A Schur complement for Rydberg atoms with blockade on a triangle with a tail

The bonds ⟨ij⟩ are 1–2, 1–3, 2–3, 3–4. Each atom is 0 or 1 (excited, at energy δ), and bonded atoms are never both excited. Each allowed flip has amplitude −g. Enclose the lowest eigenvalue E₀ for
  (a) g = 1; δ = −6
  (b) g = 2 on site 4 and 1 elsewhere; δ = −3 on site 4 and 4 elsewhere
  (c) g = 2; δ = −3 on site 3, −2 on site 4 and −4 elsewhere

Bounds, including intermediate ones, are rounded outwards (lower ones down, upper ones up). Percentages come from the rounded numbers as printed.

(a) No off-diagonal element is positive, so by Perron–Frobenius some ground state is nonnegative and has every symmetry. Up to the site permutation (1 2), the amplitudes (with their weights) are ψ₁ on 0000 (1), ψ₂ on 1000 (2), ψ₃ on 0010 (1), ψ₄ on 0001 (1), ψ₅ on 1001 (2). The weight w counts the configurations that share an amplitude. H is symmetric for the squared norm Σ wψ², and ⟨H⟩ = Σ wψ(Hψ)/Σ wψ². On the amplitudes, H acts as
  (Hψ)₁ = −2ψ₂ − ψ₃ − ψ₄
  (Hψ)₂ = −ψ₁ − 6ψ₂ − ψ₅
  (Hψ)₃ = −ψ₁ − 6ψ₃
  (Hψ)₄ = −ψ₁ − 6ψ₄ − 2ψ₅
  (Hψ)₅ = −ψ₂ − ψ₄ − 12ψ₅

Single out ψ₅, which has the lowest diagonal entry. Call its index a, and write Hₐₖ for the coefficient of ψₖ in (Hψ)ₐ. The block Q of the other amplitudes has no positive off-diagonal element. So for any positive vector u, it exceeds the diagonal matrix of the ratios dₖ = (Qu)ₖ/uₖ by a sum of squares. Eliminating those amplitudes then proves H ≥ E, if E is below every dₖ and Σₖ HₐₖHₖₐ/(dₖ − E) ≤ Hₐₐ − E. With u = (1, …, 1) the ratios are −4, −7, −7, −7, and E = −12.55 passes:
  1/(−7 + 12.55) + 2/(−7 + 12.55) ≤ 0.5406 ≤ −12 + 12.55 = 0.55.

With u = (1, 2, 1, 4) the ratios are −9, −13/2, −7, −25/4, and E = −12.49 passes:
  1/(−13/2 + 12.49) + 2/(−25/4 + 12.49) ≤ 0.4875 ≤ −12 + 12.49 = 0.49.

For an upper bound, ψ = (1, 3, 0, 6, 19) has Hψ = (−12, −38, −1, −75, −237) and ⟨H⟩ = (−12 − 228 − 450 − 9006)/(1 + 18 + 36 + 722) = −3232/259 ≤ −12.4787. Second-order perturbation theory, Hₐₐ − Σₖ HₐₖHₖₐ/(Hₖₖ − Hₐₐ), gives −12 − 1/6 − 1/3 = −12.5, provably too low.

Hence −12.49 ≤ E₀ ≤ −12.4787, a gap of 2.4% of the trial energy's depth below the best unsymmetrized configuration (at −12). Numerically (uncertified) E₀ ≈ −12.4791, so the lower bound has 96% of the slack.

(b) Now
  (Hψ)₁ = −2ψ₂ − ψ₃ − 2ψ₄
  (Hψ)₂ = −ψ₁ + 4ψ₂ − 2ψ₅
  (Hψ)₃ = −ψ₁ + 4ψ₃
  (Hψ)₄ = −2ψ₁ − 3ψ₄ − 2ψ₅
  (Hψ)₅ = −2ψ₂ − ψ₄ + ψ₅

Single out ψ₄. With u = (1, …, 1) the ratios are −3, 1, 3, −1, and E = −5.28 passes:
  4/(−3 + 5.28) + 2/(−1 + 5.28) ≤ 2.2217 ≤ −3 + 5.28 = 2.28.

With u = (6, 2, 1, 3) the ratios are −5/6, −2, −2, −1/3, and E = −4.56 passes:
  4/(−5/6 + 4.56) + 2/(−1/3 + 4.56) ≤ 1.5466 ≤ −3 + 4.56 = 1.56.

For an upper bound, ψ = (9, 2, 1, 17, 4) has Hψ = (−39, −9, −5, −77, −17) and ⟨H⟩ = (−351 − 36 − 5 − 1309 − 136)/(81 + 8 + 1 + 289 + 32) = −1837/411 ≤ −4.4695. Second-order perturbation theory gives −3 − 4/3 − 1/2 ≈ −4.833, provably too low.

Hence −4.56 ≤ E₀ ≤ −4.4695, a gap of 6.2% of the trial energy's depth below the best unsymmetrized configuration (at −3). Numerically E₀ ≈ −4.4713, so the lower bound has 98% of the slack.

(c) Now
  (Hψ)₁ = −4ψ₂ − 2ψ₃ − 2ψ₄
  (Hψ)₂ = −2ψ₁ − 4ψ₂ − 2ψ₅
  (Hψ)₃ = −2ψ₁ − 3ψ₃
  (Hψ)₄ = −2ψ₁ − 2ψ₄ − 4ψ₅
  (Hψ)₅ = −2ψ₂ − 2ψ₄ − 6ψ₅

Single out ψ₅. With u = (1, …, 1) the ratios are −8, −6, −5, −4, and E = −8.97 passes:
  4/(−6 + 8.97) + 8/(−4 + 8.97) ≤ 2.9565 ≤ −6 + 8.97 = 2.97.

With u = (5, 6, 2, 7) the ratios are −42/5, −17/3, −8, −24/7, and E = −8.78 passes:
  4/(−17/3 + 8.78) + 8/(−24/7 + 8.78) ≤ 2.7798 ≤ −6 + 8.78 = 2.78.

For an upper bound, ψ = (8, 10, 3, 12, 16) has Hψ = (−70, −88, −25, −104, −140) and ⟨H⟩ = (−560 − 1760 − 75 − 1248 − 4480)/(64 + 200 + 9 + 144 + 512) = −8123/929 ≤ −8.7438. Second-order perturbation theory gives −6 − 2 − 2 = −10, provably too low.

Hence −8.78 ≤ E₀ ≤ −8.7438, a gap of 1.3% of the trial energy's depth below the best unsymmetrized configuration (at −6). Numerically E₀ ≈ −8.7444, so the lower bound has 98% of the slack.